The 0–0 Franck–Condon factor for ⁷⁵As³²S → ⁷⁵As³²S⁺

In the photoionization of ⁷⁵As³²S, each electronic state has a vibrational Hamiltonian H = −B d²/dρ² + V on ρ = r/rₑ > 0, where r is the bond length and z = 1 − 1/ρ. In cm⁻¹, for the reduced mass 22.409 u, without rotation or electron spin:

⁷⁵As³²S (²Π): rₑ = 2.04 Å, B = 0.1808, V = 441100z² − 549000z³ − 995000z⁴ − 859000z⁵ + 44000000z⁶, fitted to CCSD(T)/def2-TZVPP energies from 1.84 to 2.30 Å.
⁷⁵As³²S⁺ (¹Σ⁺): rₑ = 1.968 Å, B = 0.1942, V = 527000z² − 650000z³ − 1210000z⁴ + 760000z⁵ + 52000000z⁶, fitted to CCSD(T)/def2-TZVPP energies from 1.76 to 2.22 Å.

Outside those ranges each V is only made to keep a single well. These rounded numbers define the problem. Use energy bounds to enclose q, the squared overlap in r of the two exact ground states. All claims are about this model, not about experiment.

Bounds, including any figure marked "at least", are rounded outwards (lower ones down, upper ones up), with Eckart's ε − L and α rounded up, and β − L down. Percentages, ratios and ⟨V⟩ (as ε less the kinetic energy) come from the printed numbers, but ε − L for several functions does not.

If a trial state has energy ε, and L ≤ E₀ and ε < β ≤ E₁, then Eckart's inequality limits its angle α from the ground state: sin²α ≤ (ε − L)/(β − L), in radians. A better L is Temple's, ε − σ²/(β − ε), where σ² is the energy variance. Kratzer's potential D(z − η)² supplies a first L, and β, through its levels D(1 − η)²(1 − g/n²), with g = D/B and n = v + ½ + √(g + ¼).

For ⁷⁵As³²S, V ≥ 351100z² (g = 1941900) gives L = 251.8, and V ≥ 354000(z − 0.0008)² − 2 gives β = 754.5. The state ρ^1557.94 exp(−1556ρ) has kinetic energy 0.1808·1556²/3114.88 = 140.532 and ⟨V⟩ ≈ 141.224, so ε ≤ 281.756. Then sin²α ≤ 30.0/502.7, and α ≤ 0.247. Its energy variance is 60.34, so Temple's bound is L = 281.627, which gives sin²α ≤ 0.129/472.8 and α ≤ 0.0166. On a grid, uncertified, α = 0.0046.

For ⁷⁵As³²S⁺, V ≥ 428600z² (g = 2207000) gives L = 288.4, and V ≥ 430000(z − 0.0006)² − 1 gives β = 863.6. The state ρ^1643.92 exp(−1642ρ) has kinetic energy 0.1942·1642²/3286.84 = 159.300 and ⟨V⟩ ≈ 159.915, so ε ≤ 319.215. Then sin²α ≤ 30.9/575.2, and α ≤ 0.234. Its energy variance is 70.63, so Temple's bound is L = 319.085, which gives sin²α ≤ 0.130/544.5 and α ≤ 0.0155. On a grid, uncertified, α = 0.0044.

In r the trial states decay as exp(−762.74510r) and exp(−834.34959r), and peak at 2.0425 and 1.9703 Å. With I(n, k) = Γ(n)/kⁿ their overlap is

I(3202.86, 1597.09469)/√(I(3116.88, 1525.4902)·I(3288.84, 1668.69918)) ≈ 0.59498 ≈ cos 0.93356.

Angles between states obey the triangle inequality, so with Temple's bounds the exact states are 0.93356 ± 0.0321 apart, and 0.323 ≤ q ≤ 0.385. The table's later rows mix in neighbouring powers of ρ, equally on both sides, and θ is the angle between the two trial states.

functions | L from | ε − L of ⁷⁵As³²S | α of ⁷⁵As³²S | ε − L of ⁷⁵As³²S⁺ | α of ⁷⁵As³²S⁺ | θ | q | width/0.354559 | time
1 | Kratzer | 30.0 | 0.247 | 30.9 | 0.234 | 0.9336 | [0.02, 0.81] | 223% | –
1 | Temple | 0.129 | 0.0166 | 0.130 | 0.0155 | 0.93356 | [0.323, 0.385] | 17% | 5 ms
3 | Temple | 0.128 | 0.0165 | 0.130 | 0.0155 | 0.93353 | [0.323, 0.385] | 17% | 7 ms
5 | Temple | 3.36×10⁻⁵ | 0.000267 | 2.98×10⁻⁵ | 0.000234 | 0.9329811 | [0.35407, 0.35504] | 0.27% | 10 ms
7 | Temple | 1.78×10⁻⁶ | 6.14×10⁻⁵ | 1.68×10⁻⁶ | 5.56×10⁻⁵ | 0.9329783 | [0.35444, 0.35467] | 0.065% | 20 ms
9 | Temple | 4.07×10⁻⁹ | 2.94×10⁻⁶ | 2.87×10⁻⁹ | 2.30×10⁻⁶ | 0.932978019 | [0.354548, 0.354559] | 0.0031% | 30 ms

Three functions gain almost nothing over one. From 1 to 9 functions the sum of Temple's two gaps shrinks 3.7×10⁷-fold, but that of the angles, which go as their square roots, only 6100-fold. In the last row ⁷⁵As³²S contributes 56% of the total. Harmonic states exp(−a(r − rₑ)²/2), with a₁ = 375.326 and a₂ = 425.334 Å⁻² and centres 0.072 Å apart, would give q = [2√(a₁a₂)/(a₁ + a₂)]·exp(−0.072²a₁a₂/(a₁ + a₂)) ≈ 0.355027, too high by at least 0.00046. In the Franck–Condon approximation, at least 64.5% of the transitions leave ⁷⁵As³²S⁺ vibrationally excited. The nine functions put the zero-point energies in [281.71961, 281.71962] and [319.17775, 319.17776], so it changes by an amount in [37.45813, 37.45815] cm⁻¹.

Gaps and ratios use the printed bounds unless stated. Intermediate decimals and uncertified values are each rounded from full precision.